Rydberg blockade on a 25-site patch of the square lattice, at detuning Δ = −1

25 atoms sit on a square grid of spacing 1:
  1  2  3  4  5
  6  7  8  9 10
 11 12 13 14 15
 16 17 18 19 20
 21 22 23 24 25
A radius of 2.1 blockades 102 pairs. No such pair may be doubly excited. In units of half the Rabi frequency, H = −Σ σˣᵢ − Δk on the allowed configurations, where k counts excited atoms and Δ = −1. Bound the lowest energy E₀.

Bounds, including those on Hψ/ψ, ⟨k⟩ and the cliques' levels, are rounded outwards (lower ones down, upper ones up). Widths come from the printed bounds.

Keeping the blockade only inside the cliques {1,6,7,11}, {2,3,4}, {5,9,10,15}, {8,12,13,14,18}, {16,17,21,22}, {19,23,24,25}, {20} enlarges the space, which can only lower the energy. Each clique is then a superatom whose drive grows as √size, with lowest level −(−1 + √(1 + 4×5))/2 > −1.792, −(−1 + √(1 + 4×4))/2 > −1.562, −(−1 + √(1 + 4×3))/2 > −1.303 and −(−1 + √(1 + 4×1))/2 > −0.619, so E₀ ≥ −1.792 − 4×1.562 − 1.303 − 0.619 = −9.962.

Off-diagonal elements are ≤ 0, so E₀ ≥ min Hψ/ψ for any ψ > 0 (Barta). The N(k) configurations with k excitations leave at most F(k) atoms free to be excited. Take ψ = 0.39ᵏ. Then Hψ/ψ (last column) is lowest for an excited set that leaves the most free:
k | N | such a set | its free atoms | F | −k/0.39 + k − 0.39F ≥
0 | 1 | {} | {1…25} | 25 | −9.75
1 | 25 | {1} | {4,5,8,9,10,12…25} | 19 | −8.98
2 | 198 | {1,5} | {8,12,13,14,16…25} | 14 | −8.59
3 | 598 | {1,5,8} | {16,17,19…25} | 9 | −8.21
4 | 642 | {1,4,12,21} | {15,19,20,24,25} | 5 | −8.21
5 | 187 | {1,4,12,15,21} | {24} | 1 | −8.22
6 | 4 | {1,4,12,15,21,24} | {} | 0 | −9.39
So this ψ gives E₀ ≥ −9.75. From above, ψ = 0.3ᵏ weights the rows by N×0.09ᵏ, mostly k = 0 (18.8%), k = 1 (42.2%), k = 2 (30.1%) and k = 3 (8.2%). The unrounded weights give ⟨k⟩ ≥ 1.301, so E₀ ≤ −(−1 + 2/0.3)⟨k⟩ ≤ −7.37.

Now let ψ be any function of k. Barta gives E₀ ≥ −8.66 if every ratio r(k) = ψ(k+1)/ψ(k) has F(k)r(k) ≤ 8.66 + k − k/r(k−1). Rounding each down:
  r(0) = 8.66/25 → 0.3464
  r(1) = (8.66 + 1 − 1/0.3464)/19 → 0.35648
  r(2) = (8.66 + 2 − 2/0.35648)/14 → 0.36068
  r(3) = (8.66 + 3 − 3/0.36068)/9 → 0.37137
  r(4) = (8.66 + 4 − 4/0.37137)/5 → 0.37781
  r(5) = (8.66 + 5 − 5/0.37781)/1 → 0.42583
and finally 8.66 + 6 − 6/0.42583 ≈ 0.57 ≥ 0. This is a tridiagonal eigenproblem with squared off-diagonals (k+1)F(k) = 25, 38, 42, 36, 25, 6. Rayleigh's upper bound replaces F(k) by its mean (k+1)N(k+1)/N(k), giving 25, 2²×198/25 ≈ 31.7, 3²×598/198 ≈ 27.2, 4²×642/598 ≈ 17.2, 5²×187/642 ≈ 7.28, 6²×4/187 ≈ 0.770.

Or each excited atom brings its own factor:
atoms | neighbours | factor | true occupation ≈
1, 5, 21, 25 | 1: {2,3,6,7,11} | 0.44 | 0.10
2, 4, 6, 10, 16, 20, 22, 24 | 2: {1,3,4,6,7,8,12} | 0.39 | 0.06
3, 11, 15, 23 | 3: {1,2,4,5,7,8,9,13} | 0.39 | 0.05
7, 9, 17, 19 | 7: {1,2,3,6,8,9,11,12,13,17} | 0.26 | 0.04
8, 12, 14, 18 | 8: {2,3,4,6,7,9,10,12,13,14,18} | 0.35 | 0.04
13 | 13: {3,7,8,9,11,12,14,15,17,18,19,23} | 0.26 | 0.04
Of the 1655 configurations, none is worse than the first of these three:
  none excited, all free: −4×0.44 − 12×0.39 − 5×0.26 − 4×0.35 ≥ −9.140
  {4,7,15,18,21} excited, none free: 5 − 2/0.39 − 1/0.26 − 1/0.35 − 1/0.44 ≥ −9.105
  {3,10,11,19,22} excited, none free: 5 − 4/0.39 − 1/0.26 ≥ −9.103
So E₀ ≥ −9.140, against −9.75 with one factor.

Barta's and Rayleigh's bounds, each optimized separately, with parameters counted after symmetry and widths relative to the 7.4806 that driving provably gains:
  ψ(k), from the two tridiagonal eigenvalues (6 parameters): [−8.6599, −7.3980], 17%
  a factor per excited atom (6 parameters): [−9.1245, −7.4587], 22%
  × a function of k (11 parameters): [−8.0031, −7.4668], 7.2%
  × a factor per free atom (17 parameters): [−7.5643, −7.4802], 1.1%
  × pair factors at distance 2 in the blockade graph (36 parameters, 0.1 s): [−7.5179, −7.4803], 0.50%
  eigenvector (all 1655 configurations): [−7.4807, −7.4806]

Elsewhere ψ(k) gives [−4.89, −4.49] at Δ = −4, [−10.85, −9.01] at Δ = 0, [−17.19, −14.07] at Δ = 2 and [−120.31, −120.03] at Δ = 20. For large Δ the ends approach −6Δ − 6/Δ and −6Δ − 0.770/Δ.